Casimir bounds for spins 1/2 on a 12-site fragment of the face-centred cubic lattice

All 12 sites have spin s = 1/2. H = Σ J Sᵢ·Sⱼ over 30 bonds:
J = 1 on 1–3, 1–4, 1–6, 1–7, 2–3, 2–5, 2–6, 2–8, 3–6, 3–7, 3–8, 3–9, 4–6, 4–10, 5–6, 5–11, 6–7, 6–8, 6–10, 6–11, 6–12, 7–9, 7–10, 7–12, 8–9, 8–11, 8–12, 9–12, 10–12, 11–12
Bound E₀, the lowest of its 4096 energies, by splitting H into solvable pieces.

Bounds are rounded outwards (lower ones down, upper ones up). Gaps, the slack and its shares come from the printed numbers.

If H is a sum of pieces, E₀ is at least the sum of their lowest eigenvalues. S(A) sums the spins on the sites A, so S(A)² = Σ s(s+1) + 2Σ Sᵢ·Sⱼ. Two such spins of sizes a and b, coupled to c (written a ⊗ b → c), have S(A)·S(B) = [c(c+1) − a(a+1) − b(b+1)]/2. Images are under the 4 symmetries generated by (1 2)(4 5)(7 8)(10 11) and (1 10)(2 11)(3 12).

Minimizing each bond, E₀ ≥ −30×(1/2)×(1/2 + 1) = −22.5. That would need S₆·S(1…5,7,8,10,11,12) = −10×0.75 = −7.5, below its minimum −3.

A star is a site with some of its neighbours. A linear program shares the couplings among stars:
  0.5 S₆·S(1…5,7,8,10,11,12) ≥ −0.5×(1/2)×(5 + 1) = −1.5
  0.5 S₃·S(1,2,6,7,8,9) ≥ −0.5×(1/2)×(3 + 1) = −1; likewise S₁₂·S(6…11)
  0.5 S₇·S(1,3,6,9,10,12) ≥ −0.5×(1/2)×(3 + 1) = −1; likewise S₈·S(2,3,6,9,11,12)
  0.5 S₁·S(3,4,6,7) ≥ −0.5×(1/2)×(2 + 1) = −0.75; likewise S₂·S(3,5,6,8), S₁₀·S(4,6,7,12) and S₁₁·S(5,6,8,12)
  0.5 S₉·S(3,7,8,12) ≥ −0.5×(1/2)×(2 + 1) = −0.75
  0.5 S₄·S(1,6,10) ≥ −0.5×(1/2)×(3/2 + 1) = −0.625; likewise S₅·S(2,6,11)
Pairs in several pieces get their full J: 2×0.5 = 1 on 1–3, 1–4, 1–6, 1–7, 3–6, 3–7, 3–9, 4–6, 6–7, 7–9 (and pairs equivalent by symmetry). So E₀ ≥ −1.5 − 2×1 − 2×1 − 4×0.75 − 0.75 − 2×0.625 = −10.5. No weights do better: ⟨Sᵢ·Sⱼ⟩ = −0.5 on 1–3, 1–4, 6–7, 7–9; −0.25 on 1–6, 1–7, 3–6, 3–7, 3–9, 4–6 (and images) obeys all such inequalities at this energy. But it makes S(1,3,6,7)² = 3 + 2×(−2×0.5 − 4×0.25) = −1, below its minimum 0.

Adding triangles and tetrahedra:
  0.5 S₁·S(3,4,7) ≥ −0.5×(1/2)×(3/2 + 1) = −0.625; likewise S₂·S(3,5,8), S₁₀·S(4,7,12) and S₁₁·S(5,8,12)
  0.25 S(1,3,6,7)² ≥ 0; likewise S(2,3,6,8)², S(6,7,10,12)² and S(6,8,11,12)²
  0.25 S(1,4,6)² ≥ 0.25×(1/2)×(3/2) = 0.1875; likewise S(2,5,6)², S(4,6,10)² and S(5,6,11)²
  0.25 S(3,7,9)² ≥ 0.25×(1/2)×(3/2) = 0.1875; likewise S(3,8,9)², S(7,9,12)² and S(8,9,12)²
Pairs in several pieces get their full J: 2×0.5 = 1 on 1–3, 1–4, 1–6, 1–7, 3–6, 3–7, 3–9, 4–6, 6–7, 7–9 (and pairs equivalent by symmetry). Subtract the squares' s(s+1) terms, 10×0.75 = 7.5. So E₀ ≥ −4×0.625 + 4×0.1875 + 4×0.1875 − 7.5 = −8.5. Bicliques such as S(3,6)·S(1,2,7,8) gain nothing.

Any state's mean energy bounds E₀ from above. A collinear state with 3, 4, 5, 7, 8, 12 down frustrates 1–6, 2–6, 3–7, 3–8, 6–10, 6–11, 7–12, 8–12 and gives −22×0.25 + 8×0.25 = −3.5. In a coupled state Sᵢ acts as gᵢS(A) (projection theorem), with g = 1 at first. Joining A to B adds the energy K times the product S(A)·S(B), where K = Σ J gᵢgⱼ over the bonds between them:
  Align S(2,11) to 1: g = 1/2.
  Align S(3,4,7) to 3/2: g = 1/3, inner bonds 1×0.25 = 0.25.
  Align S(5,8) to 1: g = 1/2.
  Align S(6,9,10) to 3/2: g = 1/3, inner bonds 1×0.25 = 0.25.
  S₁ with S(3,4,7), 1/2 ⊗ 3/2 → 1: product (2 − 0.75 − 3.75)/2 = −1.25, K = 3×1×(1/3) = 1, energy −1.25; g scales by (0.75 − 1.25)/2 = −1/4 and 5/4.
  S(6,9,10) with S₁₂, 3/2 ⊗ 1/2 → 1: product (2 − 3.75 − 0.75)/2 = −1.25, K = 3×1×(1/3) = 1, energy −1.25; g scales by (3.75 − 1.25)/2 = 5/4 and −1/4.
  S(2,11) with S(5,8), 1 ⊗ 1 → 0: product (0 − 2 − 2)/2 = −2, K = 4×1×(1/2)×(1/2) = 1, energy −2.
  S(1,3,4,7) with S(6,9,10,12), 1 ⊗ 1 → 0: product (0 − 2 − 2)/2 = −2, K = 2×1×(−1/4)×(5/12) + 7×1×(5/12)×(5/12) = 145/144, energy −145/72.
So E₀ ≤ 2×0.25 − 2×1.25 − 2 − 145/72 = −433/72, with S = 0.

method | certified E₀ | relative gap to −6.3758
30 bonds | ≥ −22.5000 | 253%
+ 1304 stars | ≥ −10.5000 | 65%
+ 28 triangles and tetrahedra | ≥ −8.5000 | 33%
+ 102 bicliques | ≥ −8.5000 | 33%
+ mixtures of S(A)², S(B)², S(A)·S(B) on pairs, ≤ 6 connected sites, stars or bicliques (0.3 s) | ≥ −6.8658 | 7.7%
SDP, ⟨O†O⟩ ≥ 0 for O linear in the spins (25 moments, <0.1 s) | ≥ −10.5001 | 65%
SDP, O quadratic (441 moments, 0.4 s) | ≥ −6.4456 | 1.1%
collinear | ≤ −3.5000 | 45%
coupled | ≤ −6.0138 | 5.7%
diagonalization (blocks ≤ 297, 0.1 s) | −6.3759 to −6.3758 | 0

Uncertified ⟨Sᵢ·Sⱼ⟩, averaged over images, in the ground state (coupled state in brackets): −0.276 (−0.208) on 1–3, −0.444 (−0.441) on 1–4, 0.156 (0.115) on 1–6, −0.453 (−0.441) on 1–7, −0.408 (−0.382) on 3–6, 0.147 (0.115) on 3–7, −0.394 (−0.382) on 3–9, −0.251 (−0.174) on 4–6, −0.145 (−0.174) on 6–7, −0.249 (−0.174) on 7–9. The last split's slack, −6.3758 + 8.5 = 2.1242, divides among its pieces by how far their means in that state (from unrounded correlations) exceed their minima:
piece | mean | minimum | share with images
0.25 S(1,3,6,7)² | 0.26 | 0 | 49%
0.25 S(3,7,9)² | 0.314 | 0.1875 | 24%
0.25 S(1,4,6)² | 0.293 | 0.1875 | 20%
0.5 S₁·S(3,4,7) | −0.587 | −0.625 | 7%

Diagonalization finds S = 0 for the ground state. It puts other total spins, led by 1, above −5.7429, so at least 0.6329 higher.